He with a screening length of 5, lowest ³Pᵉ state: a lower bound from the local energy, built term by term

Electrons 1 and 2 move around a fixed nucleus of charge 2. Their distances from it are a and b, and from each other u, and ∇ acts on the coordinates of both. A plasma screens each interaction over a length of 5. E is the lowest level with orbital angular momentum 1 and even parity. In atomic units
  H = −∇²/2 + V, with V = −2 exp(−0.2a)/a − 2 exp(−0.2b)/b + exp(−0.2u)/u.
A large variational calculation gives E ≈ −0.244469 (computed). The task is to prove a lower bound without a basis set.

For x ≥ 0, 1 − 2x/(2 + x) ≤ exp(−x) ≤ 1 − 12x/(12 + 6x + x²). So for lower bounds V may be replaced by the smaller, rational
  V = −2/a − 2/b + 1/u − 2/(10 + u) + 120/(300 + 30a + a²) + 120/(300 + 30b + b²).
The configurations are |a − b| ≤ u ≤ a + b. The cosines of the triangle's angles at 1, 2 and the nucleus are c₁ = (a² + u² − b²)/(2au), c₂ = (b² + u² − a²)/(2bu) and c = (a² + b² − u²)/(2ab). The Cartesian coordinates x₁, y₁, x₂, y₂ are measured from the nucleus. The lowest state with angular momentum 0 about the z axis is unique and has no nodes beyond those that its symmetry forces, so it is χ times a function of a, b and u that is symmetric in a and b, where χ = x₁y₂ − y₁x₂. As ∇²χ = 0, ∇²(χf) = χΔf, where Δf = ∇²f + 2∇χ·∇f/χ. Then
  |∇a|² = 1, |∇b|² = 1, |∇u|² = 2, ∇a·∇b = 0, ∇a·∇u = c₁, ∇b·∇u = c₂, Δa = 4/a, Δb = 4/b, Δu = 8/u.

The local energy of φ = χ exp(−S) is
  W = Hφ/φ = V + ΔS/2 − |∇S|²/2.
For any state ψ of this form, integration by parts gives ⟨ψ|H − W|ψ⟩ = ∫|∇ψ − ψ∇φ/φ|²/2 ≥ 0, so E ≥ inf W (Barta's inequality). Here S must be finite inside the region. It may have cusps, but no kink across a surface, which would add a delta function to W. W is concave in the coefficients of S, so optimizing them is a convex problem with one constraint for each configuration, and only a few constraints are active. Adding a multiple of f to S changes W at the rate Δf/2 − ∇S·∇f. It can raise the best bound by at most its coefficient times the sum of these rates, weighted by the active constraints' Lagrange multipliers. Limits are for ε → 0⁺. Where W diverges, the constraint is that its leading coefficient is not negative, and the rates are those of that coefficient. The rates use the printed coefficients. Multipliers and optimized values are only computed. The multipliers add up to 1, apart from those where W diverges, and negligible ones are left out. “Proved” means that W ≥ the bound, with its denominators cleared, was verified rigorously for all configurations by Bernstein subdivision. Proved bounds are rounded down, and the gaps and their percentages come from the bounds and E as printed.

Start with S = α(a + b) + βu, for which
  W = 2(α − 1)/a + 2(α − 1)/b + (4β + 1)/u − α² − β² − αβc₁ − αβc₂ − 2/(10 + u) + 120/(300 + 30a + a²) + 120/(300 + 30b + b²).
With β = 0.008 and α = 1, E ≥ −1.02 is proved, which leaves a gap of 0.78 to the computed E.
At the optimum, the active constraints are:
  (1) a = 2411.5, b = 2411.5, u = 23 (1° apart as seen from the nucleus): multiplier 0.94
  (2) a = 950, b = 950, u = 1900 (in line on opposite sides of the nucleus): multiplier 0.06
  (3) a = 5 + ε, b = ε, u = 5 (electron 2 at the nucleus, in line on the same side of the nucleus): εW → 2α − 2, multiplier 1
Constraint (1) lies on a = b, where
  W = −β²(4b² − u²)/(4b²) + 4(α − 1)/b + (4β + 1)/u − 2/(10 + u) + 240/(300 + 30b + b²) − (α + 0.5βu/b)².

Each new term comes from a scan of simple ones, with constants sized from the variational wave function. Every candidate in turn is added, with all the coefficients roughly optimized, and one is picked by how much of the gap it closes, with a penalty for a long Δf. The other candidates shown are sampled afterwards, favouring those that gain, but leaving out any that beat it or nearly tie. Pairs of the candidates shown are tried too, though some may be skipped. A pair is kept only if it looks clearly better than those tried that include the term picked and have no tiny coefficient. The search also tries dropping a term that it added earlier, or changing any constant in it. These tries are reported only when they are adopted.

Round 1. About 120 candidates are tried for a term γf, including these:
  f = u²/(20 + u), Δf = 20/(20 + u) − 16u/(20 + u)² + 4u²/(20 + u)³.
  f = au/(a + b + u) + bu/(a + b + u), Δf = 2(4a²b − a²u + 4ab² − 4abu + 2au² − b²u + 2bu²)/(abu(a + b + u)).
  f = b²/(a + u) + a²/(b + u), Δf = 10/(a + u) − 4b²/(a(a + u)²) − 8b²/(u(a + u)²) − 4bc₂/(a + u)² + 2b²(3 + 2c₁)/(a + u)³ + 10/(b + u) − 4a²/(b(b + u)²) − 8a²/(u(b + u)²) − 4ac₁/(b + u)² + 2a²(3 + 2c₂)/(b + u)³.
  f = ln(200 + a² + b² + u²), Δf = 4(2000 + 9a² + 9b² + 6u²)/(200 + a² + b² + u²)².
  f = ln(10 + a) + ln(10 + b), Δf = 4/(a(10 + a)) − 1/(10 + a)² + 4/(b(10 + b)) − 1/(10 + b)².
  f = u², Δf = 20. It makes ε²W → −4γ² at a = 1/ε + 5, b = 5, u = 1/ε, so γ = 0.
With all the coefficients optimized again:
  f | rates at (1), (2), (3) | weighted sum | best γ | bound
  u²/(20 + u) | 0.126, −2.01, 0 | −0.0022 | no gain (meaning under about 1% of what is left to gain)
  au/(a + b + u) + bu/(a + b + u) | 0.15, −1.0, 0.5 | 0.58 | 0.40 | −1.00
  b²/(a + u) + a²/(b + u) | −2.3, −0.67, −2 | −4.2 | −0.062 | −0.85
  ln(200 + a² + b² + u²) | −0.00083, −0.0021, 0 | −0.00091 | no gain
  ln(10 + a) + ln(10 + b) | −0.00083, −0.0021, 0.2 | 0.20 | 11 | −0.31
Keep ln(10 + a) + ln(10 + b), so that S = α(a + b) + βu + γ(ln(10 + a) + ln(10 + b)).
With γ = 10, β = −0.02 and α = 0.06, E ≥ −0.315 is proved, which leaves a gap of 0.071.
At the optimum, the active constraints are:
  (1) a = 2.65, b = 2.55, u = 5.2 (in line on opposite sides of the nucleus): multiplier 0.52
  (2) a = 9.45, b = 1.43, u = 8.02 (in line on the same side of the nucleus): multiplier 0.48
Constraint (2) lies on a = b + ℓ, u = ℓ for some ℓ, where
  W = 2(α − 1)/b + (4β + 1)/ℓ + 2γ/(b(10 + b)) − γ/(2(10 + b)²) + 2γ/((10 + b + ℓ)(b + ℓ)) − γ/(2(10 + b + ℓ)²) − 2/(10 + ℓ) + 120/(300 + 30b + 30ℓ + b² + 2bℓ + ℓ²) + 120/(300 + 30b + b²) + 2(α − 1)/(b + ℓ) − (α + β + γ/(10 + b + ℓ))²/2 − (α − β + γ/(10 + b))²/2.

Round 2. About 120 candidates are tried for a term δf, including these:
  f = b²/(a + u) + a²/(b + u).
  f = (a − b)²/(2 + u), Δf = 8(a − b)/(a(2 + u)) − 8(a − b)/(b(2 + u)) + 4/(2 + u) − 8(a − b)²/(u(2 + u)²) + 4(a − b)(c₂ − c₁)/(2 + u)² + 4(a − b)²/(2 + u)³.
  f = ab/(20 + a + b)², Δf = 4a/(b(20 + a + b)²) + 4b/(a(20 + a + b)²) − 12a/(20 + a + b)³ − 12b/(20 + a + b)³ + 12ab/(20 + a + b)⁴.
  f = (a − u)²/(10 + a + u)³ + (b − u)²/(10 + b + u)³.
With all the coefficients optimized again:
  f | rates at (1), (2) | weighted sum | best δ | bound
  b²/(a + u) + a²/(b + u) | 0.36, −1.9 | −0.72 | −0.084 | −0.282
  (a − b)²/(2 + u) | 0.28, −1.8 | −0.72 | −0.072 | −0.281
  ab/(20 + a + b)² | −0.00096, 0.0031 | 0.00099 | 9.0 | −0.306
  (a − u)²/(10 + a + u)³ + (b − u)²/(10 + b + u)³ | −0.00088, −0.000020 | −0.00047 | −37 | −0.302
Keep (a − b)²/(2 + u), so that S = α(a + b) + βu + γ(ln(10 + a) + ln(10 + b)) + δ(a − b)²/(2 + u).
With δ = −0.07, γ = 8, β = −0.07 and α = 0.21, E ≥ −0.283 is proved, which leaves a gap of 0.039.
At the optimum, the active constraints are:
  (1) a = 2.2, b = 2.2, u = 4.1 (137° apart as seen from the nucleus): multiplier 0.51
  (2) a = 9.37, b = 2.42, u = 7.98 (49° apart as seen from the nucleus): multiplier 0.49
  (3) a = ε + ε², b = ε², u = ε (both at the nucleus, in line on the same side of the nucleus): ε²W → 2α + γ/5 − 2, multiplier 0.042

Round 3. About 120 candidates are tried for a term ηf, including these:
  f = ab/(5 + a + b)², Δf = 4a/(b(5 + a + b)²) + 4b/(a(5 + a + b)²) − 12a/(5 + a + b)³ − 12b/(5 + a + b)³ + 12ab/(5 + a + b)⁴.
  f = ln(200 + a² + u²) + ln(200 + b² + u²), Δf = 30/(200 + a² + u²) − 4a²/(200 + a² + u²)² − 8u²/(200 + a² + u²)² − 8auc₁/(200 + a² + u²)² + 30/(200 + b² + u²) − 4b²/(200 + b² + u²)² − 8u²/(200 + b² + u²)² − 8buc₂/(200 + b² + u²)².
  f = ln(2 + u), Δf = 8/(u(2 + u)) − 2/(2 + u)².
  f = ab/(2 + a + b), Δf = 4a/(b(2 + a + b)) + 4b/(a(2 + a + b)) − 6a/(2 + a + b)² − 6b/(2 + a + b)² + 4ab/(2 + a + b)³.
  f = u²/(5 + u), Δf = 20/(5 + u) − 16u/(5 + u)² + 4u²/(5 + u)³.
With all the coefficients optimized again:
  f | rates at (1), (2), (3) | weighted sum | best η | bound
  ab/(5 + a + b)² | −0.0040, −0.0064, 0 | −0.0052 | −3.2 | −0.270
  ln(200 + a² + u²) + ln(200 + b² + u²) | −0.010, 0.047, 0 | 0.018 | 0.69 | −0.270
  ln(2 + u) | −0.11, 0.041, 0 | −0.036 | −0.40 | −0.271
  ab/(2 + a + b) | −0.022, −0.14, 0 | −0.080 | −0.22 | −0.270
  u²/(5 + u) | −0.28, 0.46, 0 | 0.083 | 0.20 | −0.269
Some of their pairs, including the one that looked best, as ηf + ζg:
  f | g | best η, ζ | bound
  ab/(5 + a + b)² | ln(2 + u) | −1.9, −0.19 | −0.268
  ab/(5 + a + b)² | ln(200 + a² + u²) + ln(200 + b² + u²) | −3.4, 0.49 | −0.263
  ab/(5 + a + b)² | ab/(2 + a + b) | −1.2, −0.21 | −0.268
  ab/(5 + a + b)² | u²/(5 + u) | −1.6, 0.12 | −0.267
Keep ab/(5 + a + b)² and ln(200 + a² + u²) + ln(200 + b² + u²), so that S = α(a + b) + βu + γ(ln(10 + a) + ln(10 + b)) + δ(a − b)²/(2 + u) + ηab/(5 + a + b)² + ζ(ln(200 + a² + u²) + ln(200 + b² + u²)).
With ζ = 0.5, η = −3, δ = −0.105, γ = 8.3, β = −0.12 and α = 0.193, E ≥ −0.2643 is proved, which leaves a gap of 0.020.

So far, S = 0.193(a + b) − 0.12u + 8.3(ln(10 + a) + ln(10 + b)) − 0.105(a − b)²/(2 + u) − 3ab/(5 + a + b)² + 0.5(ln(200 + a² + u²) + ln(200 + b² + u²))
gives E ≥ −0.2643. The gap is 2.6% of the first one. Optimized, all the terms give −0.2635, and leaving out one that was added earlier would give:
  without ln(10 + a) + ln(10 + b): −1.02
  without (a − b)²/(2 + u): −0.306
  without ab/(5 + a + b)²: −0.270

The search went further. Those steps are left out, as each gained little or was not proved, but they did lead to a better bound. The best one proved is E ≥ −0.2597, which leaves a gap of 0.015, and comes from
  S = 0.197(a + b) − 0.1644u + 8.3(ln(10 + a) + ln(10 + b)) − 0.083(a − b)²/(2 + u) − 3ab/(5 + a + b)² + 0.6(ln(200 + a² + u²) + ln(200 + b² + u²)) + 0.06u²/(5 + a + b + u) − 0.1 ln(20 + (a − b)²).